Two electrons in an elliptic quantum dot in a magnetic field

Two electrons in a trap with frequencies 1 and 2.5, and a magnetic field of cyclotron frequency 1, have the relative Hamiltonian H = p² + ¼[1.25x² + 6.5y²] − 0.5L + λ/r on ℝ², in oscillator units, with λ = 6 and L the angular momentum. E₁ ≤ E₂ ≤ … are its singlet levels that are even under inversion.

Bounds, including ρ, are rounded outwards (lower ones down, upper ones up), and the starting bound on E₈ is lowered by a further 0.001. Gaps come from the printed numbers.

At λ = 0 the modes have frequencies ½[√(3.5² + 1²) ∓ √(1.5² + 1²)], so the levels 0.918640(i + ½) + 2.721415(j + ½), with i + j even, begin with 1.8200 at (0, 0), 3.6573 at (2, 0), 5.4601 at (1, 1), 5.4946 at (4, 0), 7.2629 at (0, 2), 7.2974 at (3, 1), 7.3319 at (6, 0) and 9.1001 at (2, 2). The tangent 6/r ≥ 9/2.32 − 3r²/2.32³ takes 0.9610 off each squared trap frequency, leaving modes 0.1810 and 2.5090. So E₁ ≥ 5.224 from 3.8793 + 0.5 × 0.1810 + 0.5 × 2.5090 and E₂ ≥ 5.586 from 3.8793 + 2.5 × 0.1810 + 0.5 × 2.5090.

Trial functions are rᵏ exp(ilθ) exp(−0.425r²), with θ the angle from the x axis and |l| ≤ k ≤ D, where the two lowest powers of l = 0 enter only as 1 + λr to keep ⟨H²⟩ finite. H sends rᵏ to (l² − k²)rᵏ⁻² + λrᵏ⁻¹ + (1.7k + 1.7 − 0.5l)rᵏ + (0.9025 − 1.3125 cos²θ)rᵏ⁺², and between l = −2, 0 and 2, cos²θ has diagonal 1/2, 1/2, 1/2 and couplings 1/4 and 1/4.

Levels rise with λ, and if Eₙ₊₁ ≥ ρ, a state with mean η < ρ and variance σ² proves Eₙ ≥ η − σ²/(ρ − η). So start from E₈ ≥ 9.099, and raise λ while the Ritz value of E₇ (D = 28) stays under that.
λ | Ritz values just below η | η − σ²/(ρ − η) | from here on
2.1 | 6.56, 6.90, 8.19, 8.37 | 9.06107 − (3.37×10⁻⁶)/(9.099 − 9.06107) | E₇ ≥ 9.06
3.4 | 6.11, 7.22, 7.65, 8.73 | 9.0171 − (3.4×10⁻⁶)/(9.06 − 9.0171) | E₆ ≥ 9.017
3.9 | 5.02, 6.40, 7.47, 7.93 | 8.9378 − (7.1×10⁻⁶)/(9.017 − 8.9378) | E₅ ≥ 8.937
5.8 | 5.92, 7.37, 8.37 | 8.8844 − (2.0×10⁻⁶)/(8.937 − 8.8844) | E₄ ≥ 8.884

At λ = 6, take ρ = 8.884. On the lowest three Ritz vectors, each negative eigenvalue μ of H − ρ against (H − ρ)² gives one of Lehmann's lower bounds ρ + 1/μ, from E₃ down. E₁'s gap is relative to its Coulomb shift 4.19.
D | functions | E₃ | E₂ | E₁ | σ² for E₁ | gap | time
4 | 12 | [6.78, 9.15] | [5.60, 8.27] | ≤ 6.225 | 0.75 | – | 10 ms
6 | 24 | [7.34, 8.69] | [6.04, 7.81] | [3.75, 6.07] | 0.26 | 55% | 10 ms
8 | 40 | [7.86, 8.56] | [6.81, 7.59] | [5.964, 6.023] | 0.078 | 1.4% | 20 ms
12 | 84 | [8.26, 8.48] | [7.403, 7.469] | [6.0096, 6.0113] | 0.0039 | 0.041% | 50 ms
16 | 144 | [8.442, 8.466] | [7.4571, 7.4603] | [6.010842, 6.010884] | 0.00012 | 0.0010% | 80 ms
24 | 312 | [8.464775, 8.464816] | [7.4599017, 7.4599043] | [6.010875787, 6.010875804] | 4.4×10⁻⁸ | 4.1×10⁻⁷% | 0.24 s
Neither 3.6573 nor 5.586 could have served as Temple's ρ for E₁. E₁'s trial state has weights 0.0003, 0.0053, 0.0625, 0.3614, 0.3850, 0.1438, 0.0342, 0.0064, 0.0010, 0.0001 in l = −6, −4, −2, 0, 2, 4, 6, 8, 10, 12, and under 0.0001 in each other l.